15 pairs in 30 levels of a triaxial oscillator, with a separable coupling

A grain has 30 twofold levels at ε₁, …, ε₃₀ = 0, 1.6, 3.2, 5.6, 7.2, 8.1, 9.7, 11.3, 11.3, 12.9, 13.7, 15.3, 16.1, 16.9, 17.7, 19.3, 19.3, 20.9, 20.9, 21.7, 22.6, 23.4, 24.2, 25, 25, 25.8, 26.6, 27.4, 27.4, 29. With b_i† creating a pair in level i and n_i = b_i†b_i = 0 or 1, H = Σ 2ε_i n_i − Σ G_ij b_i†b_j, where G_ij = 2·ij/900. Bound the lowest energy E of 30 electrons that are all paired (1.6×10⁸ states).

Bounds are rounded outwards (lower ones down, upper ones up). Gaps come from the printed numbers.

The best single filling of 15 levels gives E ≤ 301.2 − 124/45 ≤ 298.445. Second-order perturbation theory lowers that by 0.567²/3.06 + 0.533²/3.13 + 0.633²/6.10 + 0.529²/4.59 + … (225 terms) ≈ 3.176, to 295.269, which the bounds below show to be over E. ⟨H⟩ is linear in the positive matrix P_ij = ⟨b_i†b_j⟩ of trace 15, and a single pair's energies are ≥ −0.01, 3.18, 6.35, 11.09, …, so E ≥ 15·(−0.01) = −0.15. Yang's cap of 15·16/30 = 8 on P's eigenvalues gives E ≥ 8·(−0.01) + 7·3.18 ≥ 22.18.

Projected BCS gives E ≤ 271.226, a gain of 27.219 on the single filling, and gaps are shares of that. Minimizing ⟨H⟩ under more and more conditions that every state obeys (⪰ 0 marks a Gram matrix) gives lower bounds:
(1) P ⪰ 0, ⟨n_i⟩ ≤ 1 and Σ⟨n_i⟩ = 15 (465 moments, 0.3 s): E ≥ 208.966, gap 229%. This optimum has |P(1,2)| = 1.00, above √((1 − ⟨n₁⟩)(1 − ⟨n₂⟩)) = √((1 − 1.00)(1 − 1.00)), which (2) forbids.
(2) Holes, ⟨b_i b_j†⟩ ⪰ 0 (465 moments, 0.3 s): E ≥ 238.265, gap 121%.
(3) Positive density matrices for all 435 sets of two levels (900 moments, 2 s): E ≥ 238.265, no gain to these digits.
(4) ⟨n_i n_j⟩ ⪰ 0 and Σ_j ⟨n_i n_j⟩ = 15⟨n_i⟩ (900 moments, 2 s): E ≥ 270.846, gap 1.4%.
(5) The 60 matrices ⟨m b_i†b_j + (1 − m) b_j b_i†⟩ ⪰ 0, with m = n_k or 1 − n_k and i, j ≠ k (900 moments, 5 s): E ≥ 270.846, no gain to these digits.
At (5), dropping (2) gives 270.844, (3) gives 238.830 and (4) gives 248.038.

Some of the moments at some of these optima (uncertified), beside the trial states':
optimum | (1) | (2) | (4) | projected BCS
⟨n₁⟩ | 1.00 | 1.00 | 1.00 | 1.00
⟨n₁₂⟩ | 0.38 | 0.50 | 0.61 | 0.59
⟨n₁₃⟩ | 0.34 | 0.50 | 0.52 | 0.50
⟨n₁₄⟩ | 0.31 | 0.50 | 0.44 | 0.43
⟨n₁₅⟩ | 0.29 | 0.50 | 0.37 | 0.37
⟨n₁₆⟩ | 0.23 | 0.39 | 0.26 | 0.27
⟨n₁₇⟩ | 0.25 | 0.44 | 0.28 | 0.28
⟨n₁₈⟩ | 0.21 | 0.34 | 0.21 | 0.22
⟨n₁₉⟩ | 0.23 | 0.38 | 0.22 | 0.23
⟨n₃₀⟩ | 0.19 | 0.27 | 0.13 | 0.13
P(15,1) | 0.54 | 0.02 | 0.01 | 0.01
P(15,14) | 0.30 | 0.50 | 0.29 | 0.26
P(15,16) | 0.25 | 0.44 | 0.24 | 0.23
P(15,17) | 0.27 | 0.47 | 0.25 | 0.23
P(15,30) | 0.24 | 0.37 | 0.16 | 0.17
P's top eigenvalue | 15.00 | 9.88 | 4.25 | 4.26

So E is 270.846 to 271.226, with the lower bound from step (4), whose own certificate isn't printed. Other sectors are bounded by separate runs of step (5) and of the trial states. With levels 15 and 16 blocked by single electrons (energy 17.7 + 19.3) and 14 pairs in the rest, the total is 283.607 to 284.050. Breaking that pair changes the energy by 12.381 to 13.204, against 1.6 without interaction. With levels 14 and 16 blocked by single electrons (energy 16.9 + 19.3) and 14 pairs in the rest, the total is 283.065 to 283.495. Breaking that pair changes the energy by 11.839 to 12.649, against 2.4 without interaction.